Two unequal rooms joined by one door

The hard box 0 < x < 20, 0 < y < 9 has a thin hard wall at x = 12, open for 2 < y < 5. Bound the lowest levels of the continuum −∇².

Bounds, including those on the lowest level's shift, are rounded outwards (lower ones down, upper ones up). Gaps, percentages and the shift come from the printed numbers.

Without the wall, the first levels are 481π²/32400 = 0.1465 and 181π²/8100 = 0.2205. With the door shut, the first is 25π²/1296 = 0.1903859. At energy E, the mode sin qy with q = mπ/9 has κ = √(q² − E), and with unit value at the wall and zero at both ends, its slope drops there by D = κ(coth 12κ + coth 8κ).

Weinstein's method lowers the levels by relaxing ψ = 0 on the wall to the single condition ∫gψ dy = 0. Take g = 1 on (0, 1.75), 9 on (1.75, 2), 12 on (5, 5.25) and 2 on (5.25, 9), so that G = ∫g sin qy dy = [1 + 8 cos(7q/4) − 9 cos(2q) + 12 cos(5q) − 10 cos(21q/4) − 2 cos(9q)]/q. At E = 0.184:

m | κ | D | G | G²/D ≤
1 | 0.249305i | −1.7627 | 9.0620 | −46.58
2 | 0.5508 | 1.1018 | −3.4990 | 11.12
3 | 0.9553 | 1.911 | 4.162 | 9.07
4 | 1.3287 | 2.657 | 3.954 | 5.89
5 | 1.692 | 3.384 | 2.266 | 1.52
6 | 2.050 | 4.100 | −4.502 | 4.95
7 | 2.4055 | 4.811 | −0.134 | 0.01
8 | 2.7594 | 5.519 | 0.207 | 0.01
9 | 3.112 | 6.224 | −1.678 | 0.46
10 | 3.464 | 6.928 | −1.889 | 0.52

The later terms add at most 10.69, for a total of at most −2.34. A negative total means that the constraint removes the one level below E, so λ₁ ≥ 0.184. From above, let ψ solve −∇²ψ = Eψ in each room. Across the door it is piecewise linear, with 0 at the ends and 4 at 2.5, 6 at 3.5 and 5 at 4.5. Its transform is F = [−8 sin(2q) + 6 sin(5q/2) + 3 sin(7q/2) + 9 sin(9q/2) − 10 sin(5q)]/q². At E = 0.186:

m | κ | D | F | F²D ≤
1 | 0.2532845i | −2.5943 | 11.6947 | −354.8
2 | 0.5490 | 1.098 | 6.933 | 52.8
3 | 0.95427 | 1.9085 | −5.2597 | 52.8
4 | 1.328 | 2.656 | −7.269 | 140.4
5 | 1.691 | 3.382 | −0.279 | 0.3
6 | 2.0495 | 4.099 | 2.961 | 36.0
7 | 2.405 | 4.810 | 0.595 | 1.8
8 | 2.759 | 5.518 | −0.240 | 0.4
9 | 3.112 | 6.224 | 1.216 | 9.3
10 | 3.464 | 6.928 | 0.619 | 2.7

The later terms add at most 49.3, for a total of at most −9. This has the sign of ∫|∇ψ|² − Eψ², so λ₁ ≤ 0.186. With several functions of each kind the sums become matrices, whose negative eigenvalues count the levels. The first row below starts afresh, with a constant g on each piece of wall and a single hat function in each door, and later rows subdivide these, most finely near the wall's tips.

functions g, ψ | λ₁ | λ₂ | λ₃ | λ₄ | λ₁'s gap/shift | time
2, 1 | 0.1808 to 0.1870 | 0.249 to 0.265 | 0.367 to 0.383 | 0.5449 to 0.5538 | 124% | 0.1 s
8, 5 | 0.18510 to 0.18566 | 0.2597 to 0.2613 | 0.3774 to 0.3791 | 0.5516 to 0.5524 | 11% | 0.1 s
15, 11 | 0.18532 to 0.18547 | 0.2603 to 0.2608 | 0.3780 to 0.3785 | 0.5519 to 0.5522 | 3.0% | 0.2 s
29, 23 | 0.185387 to 0.185400 | 0.2605 to 0.2606 | 0.3782 to 0.3783 | 0.5520 to 0.5521 | 0.26% | 0.3 s

The shift of λ₁ from the shut room is 0.004985 to 0.004999, and the table divides by the first. That is 11% of what removing the wall would give, with 33% of it open.